Quantum Max Cut on a graph with 12 vertices and 23 edges

On 12 qubits, hᵢⱼ = (1 − SWAPᵢⱼ)/2 projects on a singlet. Bound the top eigenvalue λ of Σ hᵢⱼ over the 23 edges 1–2, 1–10, 1–12, 2–3, 2–4, 3–4, 3–8, 3–12, 4–5, 4–9, 5–6, 5–9, 5–12, 6–7, 6–9, 7–8, 7–11, 8–9, 8–11, 9–10, 10–11, 10–12, 11–12.

Bounds are rounded outwards (lower ones down, upper ones up). Percentages come from the printed bounds, and the share of λ that the matching achieves is rounded down.

Any state's score bounds λ from below. A maximum cut, {1,3,5,7,9,11} | {2,4,6,8,10,12}, misses 2–4, 5–9, 7–11, 10–12, and scores 19/2 as a product state. Singlets on the matching 1–2, 3–8, 4–9, 5–6, 7–11, 10–12 leave 1/4 on the other edges, and score 6 + 17/4 = 10.25.

From above, a star of d edges has Σh ≤ (d+1)/2, so the positive parts of 2⟨h⟩ − 1 form a fractional matching. Its dual, yᵢ + yⱼ ≥ 1 with y = 1/2 on every vertex, gives λ ≤ (23 + 6)/2 = 14.5.

Squares of Hermitian operators are nonnegative, and expand by h² = h and {hᵢⱼ, hᵢₖ} = (hᵢⱼ + hᵢₖ − hⱼₖ)/2. Images are under (1 6)(2 7)(3 8)(4 11)(5 10)(9 12).
  (10 − 6h₁,₂ − 5h₁,₁₀ − 4h₁,₁₂)² = 100 − 57h₁,₂ − 50h₁,₁₀ − 42h₁,₁₂ − 15h₂,₁₀ − 12h₂,₁₂ − 10h₁₀,₁₂, weight 3, 2 images
  (7 − 4(h₁,₂ + h₂,₄) − 2h₂,₃)² = 49 − 28(h₁,₂ + h₂,₄) − 16h₂,₃ − 4(h₁,₃ + h₃,₄) − 8h₁,₄, weight 2, 2 images
  (8 − h₂,₃ − 2h₃,₄ − 5h₃,₈ − 4h₃,₁₂)² = 64 − 9.5h₂,₃ − 18h₃,₄ − 37.5h₃,₈ − 32h₃,₁₂ − h₂,₄ − 2.5h₂,₈ − 2h₂,₁₂ − 5h₄,₈ − 4h₄,₁₂ − 10h₈,₁₂, weight 3, 2 images
  (5 − 2(h₁,₁₀ + h₉,₁₀) − 3h₁₀,₁₁ − h₁₀,₁₂)² = 25 − 10(h₁,₁₀ + h₉,₁₀) − 13.5h₁₀,₁₁ − 5.5h₁₀,₁₂ − 2h₁,₉ − 3(h₁,₁₁ + h₉,₁₁) − (h₁,₁₂ + h₉,₁₂) − 1.5h₁₁,₁₂, weight 8, 2 images
  (4 − (h₁,₁₂ + h₁₀,₁₂ + h₁₁,₁₂) − 2(h₃,₁₂ + h₅,₁₂))² = 16 − 4(h₁,₁₂ + h₁₀,₁₂ + h₁₁,₁₂) − 7(h₃,₁₂ + h₅,₁₂) − (h₁,₃ + h₁,₅ + h₃,₁₀ + h₃,₁₁ + h₅,₁₀ + h₅,₁₁) − 0.5(h₁,₁₀ + h₁,₁₁ + h₁₀,₁₁) − 2h₃,₅, weight 2, 2 images
  (10 − 3(h₁,₁₂ + h₁₁,₁₂) − 4h₃,₁₂ − 5h₅,₁₂ − h₁₀,₁₂)² = 100 − 31.5(h₁,₁₂ + h₁₁,₁₂) − 40h₃,₁₂ − 47.5h₅,₁₂ − 11.5h₁₀,₁₂ − 6(h₁,₃ + h₃,₁₁) − 7.5(h₁,₅ + h₅,₁₁) − 1.5(h₁,₁₀ + h₁₀,₁₁) − 4.5h₁,₁₁ − 10h₃,₅ − 2h₃,₁₀ − 2.5h₅,₁₀, weight 3, 2 images
  (3 − 2(h₂,₃ + h₂,₄ + h₃,₄))² = 9 − 6(h₂,₃ + h₂,₄ + h₃,₄), weight 29, 2 images
  (3 − 2(h₄,₅ + h₄,₉ + h₅,₉))² = 9 − 6(h₄,₅ + h₄,₉ + h₅,₉), weight 20, 2 images
The weighted sum is ≥ 0, with constant 2×3×100 + 2×2×49 + 2×3×64 + 2×8×25 + 2×2×16 + 2×3×100 + 2×29×9 + 2×20×9 = 3126. Dropping non-edges, each coefficient of −h should reach 235:
  1–2, 6–7: 3×57 + 2×28 = 227, short by 8 each
  1–10, 5–6: 3×50 + 8×10 + 2×0.5 + 3×1.5 = 235.5
  1–12, 6–9: 3×42 + 8×1 + 2×4 + 3×31.5 = 236.5
  2–3, 7–8: 2×16 + 3×9.5 + 29×6 = 234.5, short by 0.5 each
  2–4, 7–11: 2×28 + 3×1 + 29×6 = 233, short by 2 each
  3–4, 8–11: 2×4 + 3×18 + 29×6 = 236
  3–8: 2×3×37.5 = 225, short by 10
  3–12, 8–9: 3×32 + 2×7 + 3×40 = 230, short by 5 each
  4–5, 10–11: 8×13.5 + 2×0.5 + 3×1.5 + 20×6 = 233.5, short by 1.5 each
  4–9, 11–12: 8×1.5 + 2×4 + 3×31.5 + 20×6 = 234.5, short by 0.5 each
  5–9, 10–12: 3×10 + 8×5.5 + 2×4 + 3×11.5 + 20×6 = 236.5
  5–12, 9–10: 8×10 + 2×7 + 3×47.5 = 236.5
Since h ≤ 1, λ ≤ (3126 + 45)/235 < 13.4937.

Diagonalization certifies 12.2154 ≤ λ ≤ 12.2155. Measured from the lower end, the stars are 19% off and these squares 10%. At level k of a hierarchy, a semidefinite program finds the best sum of squares of degree-k polynomials in Paulis or swaps:
  Pauli level 1 (36 moments): λ ≤ 17.0615, 40% off
  swap level 1 (801 moments, 0.3 s): λ ≤ 12.5254, 2.5% off
  Pauli level 2 (801 moments, 0.7 s): λ ≤ 12.3337, 0.97% off

Uncertified ⟨h⟩ at swap level 1 (in brackets, the top eigenstate), for one edge of each symmetry class: 0.79 (0.81) on 1–2, 0.57 (0.52) on 1–10, 0.51 (0.54) on 1–12, 0.56 (0.60) on 2–3, 0.35 (0.15) on 2–4, 0.52 (0.57) on 3–4, 0.62 (0.52) on 3–8, 0.60 (0.65) on 3–12, 0.69 (0.75) on 4–5, 0.56 (0.52) on 4–9, 0.19 (0.11) on 5–9, 0.62 (0.62) on 5–12. The relaxation puts 17.511 on the 55 pairs within {1…6,8…12}, where a total spin ≥ 1/2 allows (11 − 1)(11 + 3)/8 = 17.5. That constraint with its symmetry images gains almost nothing.

Total spin 6 scores 0. For each lower total spin S, the top eigenvalue, and its bound from swap level 1 with ⟨hS²⟩ = S(S+1)⟨h⟩ imposed:
  S = 5, irrep [11,1], dimension 12 − 1 = 11: 3.505; bound 3.600
  S = 4, irrep [10,2], dimension 66 − 12 = 54: 6.628; bound 6.824
  S = 3, irrep [9,3], dimension 220 − 66 = 154: 8.804; bound 9.205
  S = 2, irrep [8,4], dimension 495 − 220 = 275: 10.479; bound 10.914
  S = 1, irrep [7,5], dimension 792 − 495 = 297: 11.660; bound 12.039
  S = 0, irrep [6,6], dimension 924 − 792 = 132: 12.215; bound 12.518
Only S = 0 has a bound reaching λ.

By the printed squares alone, the matching achieves 10.25/13.4937 ≥ 75.9% of λ.